Conserved strings in an Ising model with transverse fields on some sites on a graph of six sites and six bonds

Each site has a spin ½ with Pauli matrices X, Y, Z, and a string is a product of these. Find the lowest eigenvalue E₀, and the next, of
  (a) H = −Z₁Z₂ − Z₂Z₃ − Z₃Z₄ − Z₃Z₅ − Z₄Z₆ − Z₅Z₆ − 2X₁ − 3X₅
  (b) H = 3Z₁Z₂ + 4Z₂Z₃ + Z₃Z₄ + 4Z₃Z₅ + 4Z₄Z₆ + 4Z₅Z₆ − 2X₁ − X₆
  (c) H = 4Z₁Z₂ + 3Z₂Z₃ + Z₃Z₄ + Z₃Z₅ + Z₄Z₆ + Z₅Z₆ − 2X₄

Lower bounds are rounded down. Percentages come from the rounded numbers as printed.

(a) A sum Σ aP of mutually anticommuting strings squares to Σ a², so it is at least −√(Σ a²). Splitting the terms into such groups,
  −2X₁ − Z₁Z₂ ≥ −√(4 + 1) = −√5
  −3X₅ − Z₃Z₅ ≥ −√(9 + 1) = −√10
  −Z₂Z₃ − Z₃Z₄ − Z₄Z₆ − Z₅Z₆ ≥ −4 (term by term)
and E₀ ≥ −4 − √5 − √10 ≥ −9.3984.

The independent strings q₁ = Z₂Z₃, q₂ = Z₃Z₄ and q₃ = Z₃Z₆ commute with each other and with every term, so each can be set to ±1. Since Z₅Z₆ = q₃·Z₃Z₅, Z₂Z₃ = q₁, Z₃Z₄ = q₂, Z₄Z₆ = q₂q₃,
  H = −q₁ − q₂ − q₂q₃ − Z₁Z₂ − 2X₁ + (−1 − q₃)Z₃Z₅ − 3X₅.
Here Z₁Z₂ and X₁ anticommute, and Z₃Z₅ and X₅ anticommute, while the two groups commute. In a sector both groups and their product are traceless, so each gives a square root with either sign.

Each row is a sector. Its lowest level is the constant, if any, minus the length of each vector of coefficients.
q₁ q₂ q₃ | constant | coefficients of Z₁Z₂, X₁ | coefficients of Z₃Z₅, X₅ | lowest level
+ + + | −3 | (−1, −2) | (−2, −3) | −3 − √5 − √13 ≈ −8.842
+ + − | −1 | (−1, −2) | (0, −3) | −4 − √5 ≈ −6.236
+ − + | 1 | (−1, −2) | (−2, −3) | 1 − √5 − √13 ≈ −4.842
+ − − | −1 | (−1, −2) | (0, −3) | −4 − √5 ≈ −6.236
− + + | −1 | (−1, −2) | (−2, −3) | −1 − √5 − √13 ≈ −6.842
− + − | 1 | (−1, −2) | (0, −3) | −2 − √5 ≈ −4.236
− − + | 3 | (−1, −2) | (−2, −3) | 3 − √5 − √13 ≈ −2.842
− − − | 1 | (−1, −2) | (0, −3) | −2 − √5 ≈ −4.236

Each choice of the q's and of the roots' signs holds two states. So E₀ = −3 − √5 − √13 ≈ −8.8416, with two states. The next level is −1 − √5 − √13, and the gap is 2. The first bound was 6.3% too low.

(b) Grouping the terms,
  −2X₁ + 3Z₁Z₂ ≥ −√(4 + 9) = −√13
  −X₆ + 4Z₄Z₆ ≥ −√(1 + 16) = −√17
  4Z₂Z₃ + Z₃Z₄ + 4Z₃Z₅ + 4Z₅Z₆ ≥ −13 (term by term)
and E₀ ≥ −13 − √13 − √17 ≥ −20.7287.

The independent strings q₁ = Z₂Z₃, q₂ = Z₃Z₄ and q₃ = Z₃Z₅ commute with each other and with every term, so each can be set to ±1. Since Z₅Z₆ = q₂q₃·Z₄Z₆, Z₂Z₃ = q₁, Z₃Z₄ = q₂, Z₃Z₅ = q₃,
  H = 4q₁ + q₂ + 4q₃ + 3Z₁Z₂ − 2X₁ + (4 + 4q₂q₃)Z₄Z₆ − X₆.
Here Z₁Z₂ and X₁ anticommute, and Z₄Z₆ and X₆ anticommute, while the two groups commute. In a sector both groups and their product are traceless, so each gives a square root with either sign.

q₁ q₂ q₃ | constant | coefficients of Z₁Z₂, X₁ | coefficients of Z₄Z₆, X₆ | lowest level
+ + + | 9 | (3, −2) | (8, −1) | 9 − √13 − √65 ≈ −2.668
+ + − | 1 | (3, −2) | (0, −1) | −√13 ≈ −3.606
+ − + | 7 | (3, −2) | (0, −1) | 6 − √13 ≈ 2.394
+ − − | −1 | (3, −2) | (8, −1) | −1 − √13 − √65 ≈ −12.668
− + + | 1 | (3, −2) | (8, −1) | 1 − √13 − √65 ≈ −10.668
− + − | −7 | (3, −2) | (0, −1) | −8 − √13 ≈ −11.606
− − + | −1 | (3, −2) | (0, −1) | −2 − √13 ≈ −5.606
− − − | −9 | (3, −2) | (8, −1) | −9 − √13 − √65 ≈ −20.668

Each choice of the q's and of the roots' signs holds two states. So E₀ = −9 − √13 − √65 ≈ −20.6678, with two states. The next level is −9 + √13 − √65, from a positive root in the row (− − −), and the gap is 2√13 ≈ 7.2111. The first bound was 0.29% too low.

(c) Grouping the terms,
  −2X₄ + Z₃Z₄ ≥ −√(4 + 1) = −√5
  4Z₁Z₂ + 3Z₂Z₃ + Z₃Z₅ + Z₄Z₆ + Z₅Z₆ ≥ −10 (term by term)
and E₀ ≥ −10 − √5 ≥ −12.2361.

The independent strings q₁ = Z₁Z₂, q₂ = Z₂Z₃, q₃ = Z₃Z₅ and q₄ = Z₃Z₆ commute with each other and with every term, so each can be set to ±1. Since Z₄Z₆ = q₄·Z₃Z₄, Z₁Z₂ = q₁, Z₂Z₃ = q₂, Z₃Z₅ = q₃, Z₅Z₆ = q₃q₄,
  H = 4q₁ + 3q₂ + q₃ + q₃q₄ + (1 + q₄)Z₃Z₄ − 2X₄.
Here Z₃Z₄ and X₄ anticommute. In a sector their sum is traceless, and gives a square root with either sign.

q₁ q₂ q₃ q₄ | constant | coefficients of Z₃Z₄, X₄ | lowest level
+ + + + | 9 | (2, −2) | 9 − 2√2 ≈ 6.172
+ + + − | 7 | (0, −2) | 5
+ + − + | 5 | (2, −2) | 5 − 2√2 ≈ 2.172
+ + − − | 7 | (0, −2) | 5
+ − + + | 3 | (2, −2) | 3 − 2√2 ≈ 0.172
+ − + − | 1 | (0, −2) | −1
+ − − + | −1 | (2, −2) | −1 − 2√2 ≈ −3.828
+ − − − | 1 | (0, −2) | −1
− + + + | 1 | (2, −2) | 1 − 2√2 ≈ −1.828
− + + − | −1 | (0, −2) | −3
− + − + | −3 | (2, −2) | −3 − 2√2 ≈ −5.828
− + − − | −1 | (0, −2) | −3
− − + + | −5 | (2, −2) | −5 − 2√2 ≈ −7.828
− − + − | −7 | (0, −2) | −9
− − − + | −9 | (2, −2) | −9 − 2√2 ≈ −11.828
− − − − | −7 | (0, −2) | −9

Each choice of the q's and of the roots' signs holds two states. So E₀ = −9 − 2√2 ≈ −11.8284, with two states. The next level is −9, and the gap is 2√2 ≈ 2.8284. The first bound was 3.4% too low.